Finite-size gap criteria for a 6-state chain with a matrix-product ground state

On an infinite chain with the states |0⟩, |1⟩, |2⟩, |3⟩, |4⟩, |5⟩, Ω has amplitudes ⋯A(s₁)A(s₂)⋯, where
A(0) = [[0,0,0], [2,0,0], [0,1,0]]
A(1) = [[0,0,0], [0,0,0], [1,0,0]]
A(2) = [[0,0,0], [2,0,0], [0,0,0]]
A(3) = [[0,2,0], [0,0,−1], [0,0,0]]
A(4) = [[0,0,1], [0,0,0], [0,0,0]]
A(5) = [[1,0,0], [0,1,0], [0,0,1]]
In H = Σhᵢ, each h projects 2 adjacent sites on the kernel of their density matrix in Ω. Bound the bulk gap Δ.

All bounds are rounded outwards (lower ones down, upper ones up). The percentage width comes from the printed bounds, as does the percentage after “at least”, which is rounded down.

The entries of A(s₁)A(s₂) give the 2-site states that occur in Ω:
(1,1): 4|30⟩ + 4|32⟩ + |41⟩ + |55⟩
(1,2): 2|35⟩ + |40⟩ + 2|53⟩
(1,3): −2|33⟩ + |45⟩ + |54⟩
(2,1): 2|05⟩ + 2|25⟩ − |31⟩ + 2|50⟩ + 2|52⟩
(2,2): 4|03⟩ + 4|23⟩ − |30⟩ + |55⟩
(2,3): 2|04⟩ + 2|24⟩ − |35⟩ − |53⟩
(3,1): 2|00⟩ + 2|02⟩ + |15⟩ + |51⟩
(3,2): |05⟩ + 2|13⟩ + |50⟩
(3,3): −|03⟩ + |14⟩ + |55⟩
They span 9 of 36 dimensions. Products of length 2 span all 3×3 matrices and 3 sites have exactly 9 zero-energy states. So on any longer stretch those differ only by their end indices, and Ω is the infinite chain's only one. The range of h is the orthogonal complement, spanned by these vectors:
|01⟩; |10⟩; |11⟩; |12⟩; |20⟩; |21⟩; |22⟩; |34⟩; |42⟩; |43⟩; |44⟩
|00⟩ − |02⟩; |15⟩ − |51⟩; |00⟩ − |15⟩ − |51⟩
|03⟩ + |14⟩ − |23⟩; |14⟩ − |30⟩ + |32⟩ + |41⟩ − |55⟩; |14⟩ − |30⟩ + 2|32⟩ − 3|41⟩ − |55⟩; 2|14⟩ + |23⟩ + 2|30⟩ − |32⟩ − 2|41⟩ − 2|55⟩
|04⟩ − |24⟩; |35⟩ − |53⟩; |04⟩ + |35⟩ − 4|40⟩ + |53⟩
|05⟩ − |50⟩; |25⟩ − |52⟩; |05⟩ − |13⟩ − |25⟩ + |50⟩ − |52⟩; |25⟩ + 2|31⟩
|45⟩ − |54⟩; |33⟩ + |45⟩ + |54⟩

H² is H plus anticommutators, and only those of overlapping terms can be negative. Projectors obey {h₁,h₂} ≥ −c(h₁ + h₂), where c² is the largest eigenvalue x < 1 of h₁h₂. Its distinct blocks with such an x above 0:
On the 21 states connected to |000⟩ h₁ and h₂ have ranks 17 and 17; x = 0.389
On the 7 states connected to |001⟩ h₁ and h₂ have ranks 6 and 6; (100x − 1)(x − 1)⁵ = 0; x = 1/100
On the 35 states connected to |003⟩ h₁ and h₂ have ranks 24 and 24; x = 0.652
On the 32 states connected to |004⟩ h₁ and h₂ have ranks 21 and 21; x = 0.652
On the 30 states connected to |005⟩ h₁ and h₂ have ranks 22 and 22; x = 0.591
On the 27 states connected to |033⟩ h₁ and h₂ have ranks 18 and 18; x = 0.740
On the 20 states connected to |034⟩ h₁ and h₂ have ranks 14 and 14; x = 0.815
On the 12 states connected to |044⟩ h₁ and h₂ have ranks 9 and 9; (x − 1)⁶(197136x³ − 129880x² + 8281x − 16) = 0; x = 0.588
On the 5 states connected to |334⟩ h₁ and h₂ have ranks 4 and 4; (36x − 1)(x − 1)³ = 0; x = 1/36
So c ≤ 0.903: H² ≥ (1 − 2c)H has coefficient −0.806 and fails.

Finite-size criteria. Let εₘ be the least nonzero level of m consecutive terms. Here ε₃ ≥ 0.0947, so for weights wⱼ the translates of (Σwⱼhⱼ)² sum to at least ε₃(Σwⱼ)²H/3, by Cauchy–Schwarz. That sum counts the products of terms n apart with weight qₙ = Σwⱼwⱼ₊ₙ. Compared with q₁H², it lacks only products of commuting terms, which are ≥ 0, and h² = h bounds its excess.
Knabe's flat weights: w = (1, 1, 1), q = (3, 2, 1), so 2H² + H ≥ (3²/3)·0.0947H, which is empty unless ε₃ > 1/3.
Gosset and Mozgunov's j(m + 1 − j): w = (3, 4, 3), q = (34, 24, 9), so 24H² + 10H ≥ (10²/3)·0.0947H, which is empty unless ε₃ > 3/10.

The transfer map E(X) = ΣA(s)XA(s)ᵀ is [[1,4,1], [8,1,1], [1,1,1]] on X₁₁,X₂₂,X₃₃, [[1,−2], [2,1]] on X₁₂,X₂₃ (likewise transposed) and 1 on X₁₃ (likewise transposed). From (x − 1)²(x − 7)(x² + 4x − 3)(x² − 2x + 5)² = 0 its top eigenvalue is λ = 7, with left eigenvector L = diag(7, 5, 2) and right R = diag(5, 7, 2). The next in modulus is −4.65, so the correlation length is 2.44.

One site has density matrix [[57,0,50,0,0,0], [0,5,0,0,0,0], [50,0,50,0,0,0], [0,0,0,103,0,0], [0,0,0,0,7,0], [0,0,0,0,0,37]]/259. A single mode Σₓe^(ikx)(Oₓ − ⟨O⟩)Ω is orthogonal to Ω, so Δ is at most its energy f/S, where f and S are the Fourier sums over all x of ⟨O₀†HOₓ⟩ and of the connected Cₓ = ⟨O₀†Oₓ⟩. Cₓ and S come from unrounded values. The 9 best distinct bounds from the |s⟩⟨t|, with k the best multiple of π/2 or π/3 for each O:
O | ⟨O⟩ | C₀, C₁, C₂ | f | k | S | Δ ≤
|0⟩⟨0| | 57/259 | 0.172, −0.0374, 0.0222 | 0.213 − 0.0166 cos k | π | 689/1813 | 0.605
|0⟩⟨2| | 50/259 | 0.156, −0.0373, 0.0258 | 0.1864 − 0.01603 cos k | π | 0.3830 | 0.529
|2⟩⟨0| | 50/259 | 0.183, −0.0373, 0.0258 | 0.254 − 0.0152 cos k | π | 0.410 | 0.657
|2⟩⟨2| | 50/259 | 0.156, −0.0373, 0.0258 | 0.2072 − 0.01539 cos k | π | 0.3830 | 0.582
|3⟩⟨2| | 0 | 50/259, 0, 0 | 0.1486 − 0.02460 cos k | 0 | 50/259 | 0.643
|3⟩⟨3| | 103/259 | 0.240, −0.143, 0.0971 | 0.113 − 0.0507 cos k | π | 1.10 | 0.149
|3⟩⟨4| | 0 | 1/37, 0, −4/1813 | 0.0211 − (33/9583) cos k | π/3 | 0.0306 | 0.634
|3⟩⟨5| | 0 | 1/7, 103/1813, 61/12691 | 0.0791 + 0.0216 cos k | 0 | 47/185 | 0.397
|5⟩⟨5| | 1/7 | 6/49, 0, 0 | 0.1594 − 0.08553 cos k | 0 | 6/49 | 0.604
Optimizing a plane wave of one tensor B that replaces the A's on 1, 2 sites (45, 270 parameters, 0.2 s) gives Δ ≤ 0.0654, 0.0601 at k = π.

The lower bounds from each length follow, but no length makes a finite-size criterion positive. A semidefinite program also finds a γ for which H² − γH splits into positive m-term pieces and positive distant products, so Δ ≥ γ.
m | largest matrix | εₘ ≥ | unknowns in the program | γ | seconds
2 | 35 | 0.0971 | 46 | fails (≈ −0.43) | 0.1
3 | 182 | 0.0947 | 2325 | 0.0324 | 11

So 0.0324 ≤ Δ ≤ 0.0601, a width of 46% of the upper bound. The level ε₃ exceeds Δ by at least 57%.